Two unequal rooms joined by two doors

The hard box 0 < x < 7, 0 < y < 5 has a thin hard wall at x = 5, open for 0 < y < 1 and 3 < y < 4. Bound the lowest levels of the continuum −∇².

Bounds, including those on the lowest level's shift, are rounded outwards (lower ones down, upper ones up). Gaps, percentages and the shift come from the printed numbers.

Without the wall, the first levels are 74π²/1225 = 0.5962 and 149π²/1225 = 1.200. With the doors shut, the first is 2π²/25 = 0.78957. At energy E, the mode sin qy with q = mπ/5 has κ = √(q² − E), and with unit value at the wall and zero at both ends, its slope drops there by D = κ(coth 5κ + coth 2κ).

Weinstein's method lowers the levels by relaxing ψ = 0 on the wall to the single condition ∫gψ dy = 0. Take g = 5 on (1, 1.25), 5 on (1.25, 2.75), 12 on (2.75, 3), 9 on (4, 4.25) and 2 on (4.25, 5), so that G = ∫g sin qy dy = [5 cos(q) + 7 cos(11q/4) − 12 cos(3q) + 9 cos(4q) − 7 cos(17q/4) − 2 cos(5q)]/q. At E = 0.778:

m | κ | D | G | G²/D ≤
1 | 0.619044i | −13.13 | 12.118 | −11.18
2 | 0.8951 | 1.842 | 1.005 | 0.55
3 | 1.666 | 3.336 | −1.167 | 0.41
4 | 2.3534 | 4.707 | −3.664 | 2.86
5 | 3.015 | 6.030 | 2.578 | 1.11
6 | 3.6653 | 7.331 | −3.844 | 2.02
7 | 4.309 | 8.618 | −1.625 | 0.31
8 | 4.9486 | 9.897 | 3.951 | 1.58
9 | 5.586 | 11.17 | −1.347 | 0.17
11 | 6.855 | 13.71 | 1.818 | 0.25

The modes that the table skips have G = 0. The later terms add at most 1.87, for a total of at most −0.05. A negative total means that the constraint removes the one level below E, so λ₁ ≥ 0.778. From above, let ψ solve −∇²ψ = Eψ in each room. Across the doors it is piecewise linear, with 0 at the ends and 1 at 0.5 and 3 at 3.5. Its transform is F = [4 sin(q/2) − 2 sin(q) − 6 sin(3q) + 12 sin(7q/2) − 6 sin(4q)]/q². At E = 0.783:

m | κ | D | F | F²D ≤
1 | 0.62307i | −23.53 | 1.3568 | −43.31
2 | 0.8923 | 1.837 | −1.096 | 2.21
3 | 1.6643 | 3.333 | 0.806 | 2.17
4 | 2.3523 | 4.705 | 1.1877 | 6.64
5 | 3.0144 | 6.029 | −0.811 | 3.97
6 | 3.6646 | 7.329 | 1.000 | 7.33
7 | 4.3083 | 8.617 | 0.570 | 2.80
8 | 4.948 | 9.896 | −0.649 | 4.17
9 | 5.585 | 11.17 | 0.668 | 4.99
11 | 6.855 | 13.71 | −0.447 | 2.74

The modes that the table skips have F = 0. The later terms add at most 3.60, for a total of at most −2.69. This has the sign of ∫|∇ψ|² − Eψ², so λ₁ ≤ 0.783. With several functions of each kind the sums become matrices, whose negative eigenvalues count the levels. The first row below starts afresh, with a constant g on each piece of wall and a single hat function in each door, and later rows subdivide these, most finely near the wall's tips.

functions g, ψ | λ₁ | λ₂ | λ₃ | λ₄ | λ₁'s gap/shift | time
2, 2 | 0.7729 to 0.7826 | 1.79 to 1.94 | 1.952 to 1.969 | 2.43 to 2.74 | 97% | 0.2 s
9, 5 | 0.7784 to 0.7810 | 1.904 to 1.923 | 1.963 to 1.967 | 2.649 to 2.699 | 26% | 0.1 s
16, 12 | 0.77927 to 0.77991 | 1.911 to 1.916 | 1.964 to 1.966 | 2.667 to 2.680 | 6.4% | 0.2 s
33, 29 | 0.779556 to 0.779606 | 1.913 to 1.914 | 1.964 to 1.965 | 2.672 to 2.674 | 0.50% | 0.4 s

The shift of λ₁ from the shut room is 0.00996 to 0.01002, and the table divides by the first. That is 5.2% of what removing the wall would give, with 40% of it open.